Envelope bounds from Coulomb and oscillator tangents

(a) A particle in four dimensions has H = −∇² + V with V = r² − 4/r + √(r² + 1)/2 (ħ²/2m = 1). E(n, ℓ) is the level with n radial nodes and angular momentum ℓ. Enclose E(0, 8), E(1, 0) and E(2, 1).
(b) As in (a), with V = r² − 4/r + 4√(r² + 1).
(c) As in (a), with V = r² − 4/r + 8√(r² + 1).

Bounds are rounded outwards (lower ones down, upper ones up). Percentage gaps come from the rounded numbers as printed.

(a) Here V′ = 2r + 4/r² + r/(2√(r² + 1)), and
  (r²V′)′ = r²(2r² + 3)/(2(r² + 1)^(3/2)) + 6r² ≥ 0
  (V′/r)′ = −r/(2(r² + 1)^(3/2)) − 12/r⁴ ≤ 0
So V is convex in −1/r and concave in r². It lies above each tangent A − Z/r, with levels A − Z²/(2n + 2ℓ + 3)², and below each tangent B + ω²r², with levels B + ω(4n + 2ℓ + 4).

E(0, 8). The best Coulomb contact solves r³V′ = 361/2, near r = 2.97. At r = 3, Z = r²V′ = 58 + 27√10/20 and A = V + rV′ = 27 + 19√10/20, so E ≥ 27 + 19√10/20 − (58/19 + 27√10/380)² > 19.26. For the oscillator r³V′ = 200 near 3.06. At r = 3, ω² = V′/(2r) = 29/27 + √10/40 and B = V − rV′/2 = 11√10/40 − 2, so E ≤ 11√10/40 − 2 + 20√(29/27 + √10/40) < 20.35.

E(1, 0). The best Coulomb contact solves r³V′ = 25/2, near r = 1.33. At r = 4/3, Z = r²V′ = 1276/135 and A = V + rV′ = 67/10, so E ≥ 67/10 − (1276/675)² > 3.12. For the oscillator r³V′ = 32 near 1.82. At r = 2, ω² = V′/(2r) = 5/4 + √5/20 and B = V − rV′/2 = 3√5/10 − 3, so E ≤ 3√5/10 − 3 + 8√(5/4 + √5/20) < 7.01.

E(2, 1). The best Coulomb contact solves r³V′ = 81/2, near r = 1.96. At r = 2, Z = r²V′ = 20 + 4√5/5 and A = V + rV′ = 12 + 9√5/10, so E ≥ 12 + 9√5/10 − (20/9 + 4√5/45)² > 8.15. For the oscillator r³V′ = 98 near 2.52. At r = 5/2, ω² = V′/(2r) = 141/125 + √29/58 and B = V − rV′/2 = 33√29/232 − 12/5, so E ≤ 33√29/232 − 12/5 + 14√(141/125 + √29/58) < 13.84.

The bounds, and their gap as a share of the state's kinetic energy, are
level | lower | upper | numerical (uncertified) | kinetic energy (uncertified) | gap
E(0, 8) | 19.26 | 20.35 | 20.277 | 10.7 | 10%
E(1, 0) | 3.12 | 7.01 | 5.609 | 5.28 | 74%
E(2, 1) | 8.15 | 13.84 | 12.922 | 7.95 | 72%

(b) Here V′ = 2r + 4/r² + 4r/√(r² + 1), and
  (r²V′)′ = 4r²(2r² + 3)/(r² + 1)^(3/2) + 6r² ≥ 0
  (V′/r)′ = −4r/(r² + 1)^(3/2) − 12/r⁴ ≤ 0
So V is convex in −1/r and concave in r².

E(0, 8). The best Coulomb contact solves r³V′ = 361/2, near r = 2.66. At r = 8/3, Z = r²V′ = 1132/27 + 2048√73/657 and A = V + rV′ = 64/3 + 548√73/219, so E ≥ 64/3 + 548√73/219 − (1132/513 + 2048√73/12483)² > 29.69. For the oscillator r³V′ = 200 near 2.74. At r = 8/3, ω² = V′/(2r) = 283/256 + 6√73/73 and B = V − rV′/2 = 164√73/219 − 9/4, so E ≤ 164√73/219 − 9/4 + 20√(283/256 + 6√73/73) < 31.04.

E(1, 0). The best Coulomb contact solves r³V′ = 25/2, near r = 1.14. At r = 6/5, Z = r²V′ = 932/125 + 864√61/1525 and A = V + rV′ = 108/25 + 388√61/305, so E ≥ 108/25 + 388√61/305 − (932/625 + 864√61/7625)² > 8.60. For the oscillator r³V′ = 32 near 1.58. At r = 3/2, ω² = V′/(2r) = 43/27 + 4√13/13 and B = V − rV′/2 = 17√13/13 − 4, so E ≤ 17√13/13 − 4 + 8√(43/27 + 4√13/13) < 13.87.

E(2, 1). The best Coulomb contact solves r³V′ = 81/2, near r = 1.70. At r = 5/3, Z = r²V′ = 358/27 + 250√34/153 and A = V + rV′ = 25/3 + 118√34/51, so E ≥ 25/3 + 118√34/51 − (358/243 + 250√34/1377)² > 15.41. For the oscillator r³V′ = 98 near 2.22. At r = 2, ω² = V′/(2r) = 5/4 + 2√5/5 and B = V − rV′/2 = 12√5/5 − 3, so E ≤ 12√5/5 − 3 + 14√(5/4 + 2√5/5) < 22.87.

The bounds, and their gap as a share of the state's kinetic energy, are
level | lower | upper | numerical (uncertified) | kinetic energy (uncertified) | gap
E(0, 8) | 29.69 | 31.04 | 30.860 | 13.3 | 10%
E(1, 0) | 8.60 | 13.87 | 12.095 | 6.81 | 77%
E(2, 1) | 15.41 | 22.87 | 21.399 | 9.97 | 75%

(c) Here V′ = 2r + 4/r² + 8r/√(r² + 1), and
  (r²V′)′ = 8r²(2r² + 3)/(r² + 1)^(3/2) + 6r² ≥ 0
  (V′/r)′ = −8r/(r² + 1)^(3/2) − 12/r⁴ ≤ 0
So V is convex in −1/r and concave in r².

E(0, 8). The best Coulomb contact solves r³V′ = 361/2, near r = 2.41. At r = 12/5, Z = r²V′ = 120548/1625 and A = V + rV′ = 18136/325, so E ≥ 18136/325 − (120548/30875)² > 40.55. For the oscillator r³V′ = 200 near 2.48. At r = 5/2, ω² = V′/(2r) = 141/125 + 8√29/29 and B = V − rV′/2 = 66√29/29 − 12/5, so E ≤ 66√29/29 − 12/5 + 20√(141/125 + 8√29/29) < 42.19.

E(1, 0). The best Coulomb contact solves r³V′ = 25/2, near r = 1.03. At r = 1, Z = r²V′ = 6 + 4√2 and A = V + rV′ = 3 + 12√2, so E ≥ 3 + 12√2 − (6/5 + 4√2/5)² > 14.53. For the oscillator r³V′ = 32 near 1.41. At r = 3/2, ω² = V′/(2r) = 43/27 + 8√13/13 and B = V − rV′/2 = 34√13/13 − 4, so E ≤ 34√13/13 − 4 + 8√(43/27 + 8√13/13) < 21.05.

E(2, 1). The best Coulomb contact solves r³V′ = 81/2, near r = 1.52. At r = 3/2, Z = r²V′ = 43/4 + 54√13/13 and A = V + rV′ = 27/4 + 88√13/13, so E ≥ 27/4 + 88√13/13 − (43/36 + 6√13/13)² > 22.98. For the oscillator r³V′ = 98 near 2.00. At r = 2, ω² = V′/(2r) = 5/4 + 4√5/5 and B = V − rV′/2 = 24√5/5 − 3, so E ≤ 24√5/5 − 3 + 14√(5/4 + 4√5/5) < 32.14.

The bounds, and their gap as a share of the state's kinetic energy, are
level | lower | upper | numerical (uncertified) | kinetic energy (uncertified) | gap
E(0, 8) | 40.55 | 42.19 | 41.919 | 16.1 | 10%
E(1, 0) | 14.53 | 21.05 | 18.963 | 8.35 | 78%
E(2, 1) | 22.98 | 32.14 | 30.321 | 12.1 | 76%